Ground-state bootstrap of a double well coupled to two harmonic modes

On the whole of ℝ³, with ħ = 1, H = ½(p_x² + p_y² + p_z²) + V and
  V = (x² − 1)² + 2(y − x²/4)² + 0.25(z − x/2)².
Bound the ground energy E₀ on both sides.

Bounds, including derived ones, are rounded outwards (lower ones down, upper ones up). Widths, growth factors and percentages come from the printed numbers, and keep two significant digits.

Expanded, V = 1.125x⁴ − x²y − 1.9375x² − 0.25xz + 2y² + 0.25z² + 1. The ground state is invariant under (x, z) → (−x, −z). The partial derivatives of V are
  V_x = 4.5x³ − 2xy − 3.875x − 0.25z
  V_y = −x² + 4y
  V_z = −0.25x + 0.5z
Stationarity, ⟨[H, O]⟩ = 0, gives
  O = xp_x: ⟨p_x²⟩ = 4.5⟨x⁴⟩ − 2⟨x²y⟩ − 3.875⟨x²⟩ − 0.25⟨xz⟩
  O = yp_y: ⟨p_y²⟩ = −⟨x²y⟩ + 4⟨y²⟩
  O = zp_z: ⟨p_z²⟩ = −0.25⟨xz⟩ + 0.5⟨z²⟩
  O = p_y: −⟨x²⟩ + 4⟨y⟩ = 0
  O = xp_z − zp_x: −4.5⟨x³z⟩ + 2⟨xyz⟩ − 0.25⟨x²⟩ + 4.375⟨xz⟩ + 0.25⟨z²⟩ = 0
So E₀ = ⟨ε⟩, with ε = 3.375x⁴ − 2.5x²y − 3.875x² − 0.5xz + 4y² + 0.5z² + 1.

Every state has ⟨O†O⟩ ≥ 0, and the ground state also has ⟨O†[H, O]⟩ ≥ 0, as O cannot lower its energy. For O = ∂_x + W, with a polynomial W, these are ⟨P⟩ ≥ 0 and ⟨N⟩ ≥ 0, where
  P = xV_x + W² − W_x, N = ½V_xx − 2WV_x + 0.5|∇W|², and likewise in the other variables.

From below:
  O = ∂_x + 0.5x − 0.2z: P₁ = 4.5x⁴ − 2x²y − 3.625x² − 0.45xz + 0.04z² − 0.5
  O = ∂_y + 1.9y − 0.5x²: P₂ = 0.25x⁴ − 2.9x²y + 7.61y² − 1.9
  O = ∂_z − 0.2x + 0.6z: P₃ = 0.04x² − 0.49xz + 0.86z² − 0.6
  ε − 0.5P₁ − 0.5P₂ − 0.5P₃ = x⁴ − 0.05x²y − 2.0825x² − 0.03xz + 0.195y² + 0.05z² + 2.5
This equals 1.38 + Σ vᵀGv, where the positive pivots of G's Gaussian elimination show that it is a sum of squares:
  v = (y, x², 1), G = [0.195, −0.025, 0; −0.025, 1, −1.04575; 0, −1.04575, 1.12], pivots ≈ 0.20, 1.0, 0.023
  v = (z, x), G = [0.05, −0.015; −0.015, 0.009], pivots ≈ 0.050, 0.0045
Hence E₀ ≥ 1.38.

Give weight 1 to x and weight 2 to y, z and each momentum. Both conditions, for all O up to a total weight, and stationarity, for products of two such O, form a semidefinite program in the moments. Its least and greatest ⟨H⟩ bound E₀, and its duals are checked exactly. The width between the bounds is relative to the zero-point energy, E₀ − min V ≈ 2.27.

constraints | free moments | lower | upper | width | seconds
⟨V⟩ with position moments only | 7 | 0 | none | — | 0.02
weight 2, without ⟨O†[H, O]⟩ ≥ 0 | 6 | 1.50 | none | — | 0.02
weight 2 (8 operators) | 6 | 1.50 | 2.52 | 0.45 | 0.04
weight 3 (14 operators) | 15 | 2.234 | 2.49 | 0.11 | 0.07
weight 4 (35 operators) | 33 | 2.270079 | 2.27024 | 7.1×10⁻⁵ | 0.3
weight 5 (56 operators) | 71 | 2.27010574 | 2.2701074 | 7.3×10⁻⁷ | 2
weight 6 (112 operators) | 117 | 2.27010619 | 2.27010621 | 8.8×10⁻⁹ | 17

Trial states give E₀ ≤ 2.304 (Hartree product) and E₀ ≤ 2.2701117 (24 oscillator states a variable). The bootstrap's upper bound passes the first at weight 4.

With constraints left out at weight 4, each bound's distance from the opposite end of the best interval, [2.27010619, 2.27010621], grows by the factor in brackets:

restriction | lower | upper
momenta appear in no product | 2.225 (×1700) | 2.52 (×1900)
no product of two momenta | 2.26962 (×18) | 2.316 (×340)
⟨O†[H, O]⟩ ≥ 0 only to weight 3, stationarity kept | 2.259 (×410) | 2.48 (×1600)
⟨O†O⟩ only to weight 3 | 2.2690 (×41) | 2.287 (×130)
no O of weight 4 acts on z | 2.26980 (×11) | 2.2737 (×27)

The same constraints bound other means. The further columns are uncertified.

mean of | certified at weight 4 | a loose optimum at weight 2, without ⟨O†[H, O]⟩ ≥ 0 | Hartree product state
y | [0.13984, 0.13992] | 0.26 | 0.13
x² | [0.55938, 0.55965] | 1.052 | 0.53
y² | [0.27644, 0.27647] | 0.32 | 0.27
z² | [0.75509, 0.75516] | 0.84 | 0.71
x²y² | [0.16928, 0.16937] | not fixed | 0.14
y²z² | [0.20990, 0.20994] | not fixed | 0.19
xz | [0.13000, 0.13014] | 0.32 | 0 within 10⁻⁴
x⁴ | [0.68490, 0.68526] | 1.106 | 0.63
p_x² | [0.64822, 0.64869] | 0.27 | 0.62

The loose optimum has ⟨x⁴⟩/⟨x²⟩² = 1.00, as if |x| took a single value, while the true ratio is in [2.186, 2.190]. O = 0.71x + z + 0.08xy − 0.09x³ has zero mean, ⟨O[H, O]⟩ ≤ 0.6779 and ⟨O²⟩ ≥ 1.133, so E₁ − E₀ ≤ 0.599 (diagonalization gives 0.595). A Gaussian with variances 0.41, 0.25 and 0.71, centred at (0, 0.1, 0), gives E₀ ≤ 2.411, above the best upper bound by 6.2% of the zero-point energy.